How much charge puts OLi¹⁰⁺'s 1sσ level at −50?

An electron in ℝ³ has H = −½Δ − λ(8/r_A + 3/r_B) in atomic units, with A and B fixed 0.5 apart. 1sσ is the lowest level with axial angular momentum 0. We enclose the coupling λ at which its energy is −50.

Bounds are rounded outwards (lower ones down, upper ones up), and the denominator ⟨P·WP⟩ is rounded down. Gaps come from the printed bounds.

Put ξ = (r_A+r_B)/0.5, η = (r_B−r_A)/0.5 and ψ = e^(−2.5ξ)P(ξ,η). Times 2r_Ar_B, the equation becomes LP = λWP, with W = 5.5ξ + 2.5η ≥ 3 and
LP = −(ξ²−1)(P_ξξ − 5P_ξ) − 2ξ(P_ξ − 2.5P) − (1−η²)(P_ηη − 6.25P) + 2ηP_η.
L is symmetric for the weight e^(−5ξ), under which ξ and η are independent, with ⟨ξ⟩ = 6/5, ⟨ξ²⟩ = 37/25, ⟨η²⟩ = 1/3, ⟨η⁴⟩ = 1/5, ⟨η⁶⟩ = 1/7, ⟨η⁸⟩ = 1/9, ⟨η¹⁰⟩ = 1/11 and ⟨η¹²⟩ = 1/13.

λ is the lowest eigenvalue of this problem, and Temple's bound needs a floor ρ under the second. The values of 1/λ are the eigenvalues of the attraction relative to −½Δ + 50. For one charge Z they are (1/10)Z times 1 (once), 1/2, 1/3, …, from hydrogen's levels at m = 0. By Weyl's inequality, the sum's second is at most A's second plus B's first. So 1/λ₂ ≤ (4/5)(1/2) + (3/10)(1), and ρ = 10/7 will do. Adding the two top ones already gives λ ≥ 10/11.

L acts as
L(1) = 6.25 + 5ξ − 6.25η²,
L(η) = 8.25η + 5ξη − 6.25η³,
L(η²) = −2 + 12.25η² + 5ξη² − 6.25η⁴,
L(η³) = −6η + 18.25η³ + 5ξη³ − 6.25η⁵,
L(η⁴) = −12η² + 26.25η⁴ + 5ξη⁴ − 6.25η⁶,
so P = 2 + 4η + 5η² + 5η³ + 2η⁴ has LP = 2.5 + 10ξ + 3η + 20ξη + 24.75η² + 25ξη² + 66.25η³ + 25ξη³ + 21.25η⁴ + 10ξη⁴ − 31.25η⁵ − 12.5η⁶ and WP = 11ξ + 5η + 22ξη + 10η² + 27.5ξη² + 12.5η³ + 27.5ξη³ + 12.5η⁴ + 11ξη⁴ + 5η⁵.
Then ⟨P·LP⟩/⟨P·WP⟩ ≈ 371.042/319.782, the mean, is between 1.1602 and 1.1603, so λ ≤ 1.1603. The residual f = LP − 1.16WP is
2.5 − 2.76ξ − 2.8η − 5.52ξη + 13.15η² − 6.9ξη² + 51.75η³ − 6.9ξη³ + 6.75η⁴ − 2.76ξη⁴ − 37.05η⁵ − 12.5η⁶.
Averaged over η, f² is about 106.74 − 171.53ξ + 71.364ξ², and its exact coefficients give ⟨f²⟩ ≤ 6.52. The variance is at most ⟨f²/W⟩/⟨P·WP⟩, and W ≥ 3 puts that under 6.52/(3×319.782) ≤ 0.00680. Temple's bound, mean − variance/(ρ − mean), is λ ≥ 1.1602 − 0.00680/(10/7 − 1.1603) ≥ 1.134.

Goerisch's device recovers what W ≥ 3 wastes: for any polynomial w, ⟨f²/W⟩ ≤ 2⟨fw⟩ − ⟨Ww²⟩ + ⟨(f−Ww)²⟩/3. From 2.18 at w = 0, the best w of degrees (0,1) in ξ and η gives 2.14 (λ ≥ 1.1352), (1,2) gives 1.51 (λ ≥ 1.1425), (1,4) gives 1.09 (λ ≥ 1.1474), (2,6) gives 0.837 (λ ≥ 1.1504) and (4,8) gives 0.835 (λ ≥ 1.1504).

At w = 0, dropping any term but the 2 from 2 + 4η + 5η² + 5η³ + 2η⁴ leaves [0.51, 1.23] without 4η, [0.14, 1.25] without 5η², [0.63, 1.21] without 5η³ and [1.02, 1.18] without 2η⁴.

Lehmann's method maximizes Temple's bound over all P of given degrees in ξ and η, still with ρ = 10/7. The small w has the same degrees as P, and the large w, which the gap refers to, one more in ξ and two more in η. Each row raises whichever degree turns out to help more.
degrees | λ ≥ (small w) | λ ≥ (large w) | λ ≤ | gap/λ | time
(0,0) | none | none | 1.541 | – | 1 ms
(0,1) | none | 0.362 | 1.284 | 80% | 2 ms
(0,2) | 0.883 | 1.025 | 1.184 | 14% | 3 ms
(0,3) | 1.098 | 1.129 | 1.163 | 2.9% | 4 ms
(0,4) | 1.1424 | 1.1526 | 1.1599 | 0.63% | 6 ms
(0,5) | 1.1483 | 1.1557 | 1.1597 | 0.35% | 8 ms
(1,5) | 1.15820 | 1.15853 | 1.15886 | 0.028% | 20 ms
(1,6) | 1.158655 | 1.158773 | 1.158840 | 0.0058% | 30 ms
(2,6) | 1.158803 | 1.158818 | 1.158834 | 0.0014% | 70 ms

By scaling, charges 8 and 3 at the distance 0.5λ have the energy (−50)/λ². By the virial theorem, distance times energy falls as they part, so OLi¹⁰⁺ at 0.5 has 1sσ above (−50)/1.158818 ≥ −43.15.